Bounds on the charge gap of 1,4-dihydropyrazine in the Pariser–Parr–Pople model

The molecule is C₄H₆N₂, with the SMILES C1=CNC=CN1. Its six heavy atoms, numbered in that order, have one π orbital each, and the six bonds are 1–2–3–4–5–6 and 1–6. The Hamiltonian is H = −t Σ hᵢⱼ + Σ εᵢnᵢ + U Σ nᵢ↑nᵢ↓ + Σ Vᵢⱼ(nᵢ − zᵢ)(nⱼ − zⱼ), where hᵢⱼ = Σσ (c†ᵢσ cⱼσ + h.c.) hops along a bond. Here t = 2.4 eV and U = 11.26 eV. The site energy εᵢ is −10 eV on nitrogens 3 and 6, and 0 elsewhere. The core charge zᵢ is 2 on atoms 3 and 6, and 1 elsewhere. The geometry is idealized as flat, with bonds of 1.4 Å and regular rings. The last sum has each pair of atoms once. At r Å apart, Vᵢⱼ is Ohno's form U/√(1 + (Ur/14.4)²) rounded to 0.01 eV, which at the shortest distances gives 7.59 eV at 1.40 Å, 5.25 eV at 2.425 Å and 4.68 eV at 2.80 Å.

E(N) is the lowest energy of this finite lattice model with N π electrons and any spin. We bound Δ = E(9) + E(7) − 2E(8), the model's ionization energy less its electron affinity.

Bounds are rounded outwards (lower ones down, upper ones up). Differences and percentages come from the printed numbers.

The Hückel levels are −11.295, −10.868, −2.400, −1.105, 2.400 and 3.268 eV, so eight free electrons close a shell below a gap of 3.505 eV. Atom by atom, the frontier orbitals are (0.47, 0.47, −0.25, 0.47, 0.47, −0.25) at −1.105 eV and (0.50, −0.50, 0, 0.50, −0.50, 0) at 2.400 eV. The interaction alone is least for occupations such as 220210, 220220 and 221220, with 7, 8 and 9 electrons.

energy | N = 7 | N = 8 | N = 9 | second difference
free electrons | −50.231 | −51.336 | −48.936 | 3.505
least interaction energy | −7.02 | −3.92 | 12.4 | 13.22
best determinant found (upper bounds) | −31.567 | −27.241 | −15.486 | 7.429
numerical eigenvector (upper bounds) | −32.189 | −27.913 | −16.022 | 7.615

The numerical eigenvectors have spins 1/2, 0 and 1/2. To prove Δ > 0, lower bounds on E(7) and E(9) must add up to more than 2×(−27.913) = −55.826 eV. For each N we minimize ⟨H⟩ over moments for which ⟨A†B⟩ is a positive semidefinite matrix and ⟨A†(Σnᵢ − N)⟩ = 0, averaging over the four permutations of the atoms that preserve H, and verify the dual solution in interval arithmetic. For N = 7 and 9 every multiplet has a member with total Sᶻ = ½, so that is fixed too. Operators that lead to an impossible sector are set to annihilate the state. Rung 0 draws A and B from 1, cᵢσ, nᵢ, nᵢ↑nᵢ↓, cᵢ↑cᵢ↓ and the spins Sᵢ, and each later rung adds a family, all together with adjoints, spin-rotated images and i ↔ j.

rung | added | most moments | seconds | E(7) ≥ | E(8) ≥ | E(9) ≥ | Δ ≥ | Δ ≤
0 | – | 72 | 0.2 | −36.085 | −31.286 | −18.827 | 0.914 | 14.361
1 | nᵢ↓cᵢ↑ on the 6 atoms | 100 | 0.3 | −34.716 | −30.387 | −18.329 | 2.781 | 12.563
2 | c†c and cc on all 15 pairs (the D, Q and G conditions) | 340 | 2.4 | −32.295 | −27.978 | −16.031 | 7.500 | 7.745
3 | Sᶻᵢcⱼ↑ + S⁻ᵢcⱼ↓ on the 6 bonds | 398 | 2.9 | −32.295 | −27.978 | −16.031 | 7.500 | 7.745
4 | nᵢcⱼ↑ on the 6 bonds | 501 | 3.9 | −32.290 | −27.966 | −16.031 | 7.505 | 7.721
5 | c†ⱼ↓cᵢ↑cᵢ↓ on the 6 bonds | 637 | 4.7 | −32.275 | −27.963 | −16.031 | 7.520 | 7.715
6 | Sᶻᵢcₖ↑ + S⁻ᵢcₖ↓ on the 6 pairs i, k two bonds apart | 806 | 9.5 | −32.266 | −27.958 | −16.031 | 7.529 | 7.705
7 | the spin-½ parts of c†cc, one factor per atom, on the 6 connected triples | 1429 | 48 | −32.218 | −27.929 | −16.027 | 7.581 | 7.647

Rung 0 is the first to prove Δ > 0. By the last, eight electrons are favoured over both 7 and 9 for every chemical potential between −27.913 + 32.218 = 4.305 and −16.027 + 27.913 = 11.886 eV. From rung 2 on, the interaction provably widens the free gap of 3.505 eV. Rung 2 shows that the determinants' 7.429 eV is too low. The last brackets on the three energies are 0.029, 0.016 and 0.005 eV wide, which makes that on Δ 0.066 eV wide, or 0.87% of the trial states' |Δ|.

Rung 7 gives these bounds when it is told less about the sector.

rung 7 with | E(7) ≥ | E(8) ≥ | E(9) ≥ | Δ ≥ | Δ ≤
no condition on Sᶻ | −32.251 | −27.929 | −16.054 | 7.521 | 7.647
only ⟨Σnᵢ⟩ = N | −32.253 | −27.930 | −16.057 | 7.516 | 7.649

These are some of the last rung's uncertified moments, with the symmetry-averaged trial states' in brackets.

moment | N = 7 | N = 8 | N = 9
⟨n₁⟩ | 1.034 (1.032) | 1.123 (1.121) | 1.382 (1.382)
⟨n₃⟩ | 1.432 (1.435) | 1.753 (1.758) | 1.735 (1.736)
Σ⟨nᵢ↑nᵢ↓⟩ | 1.806 (1.818) | 2.493 (2.499) | 3.195 (3.196)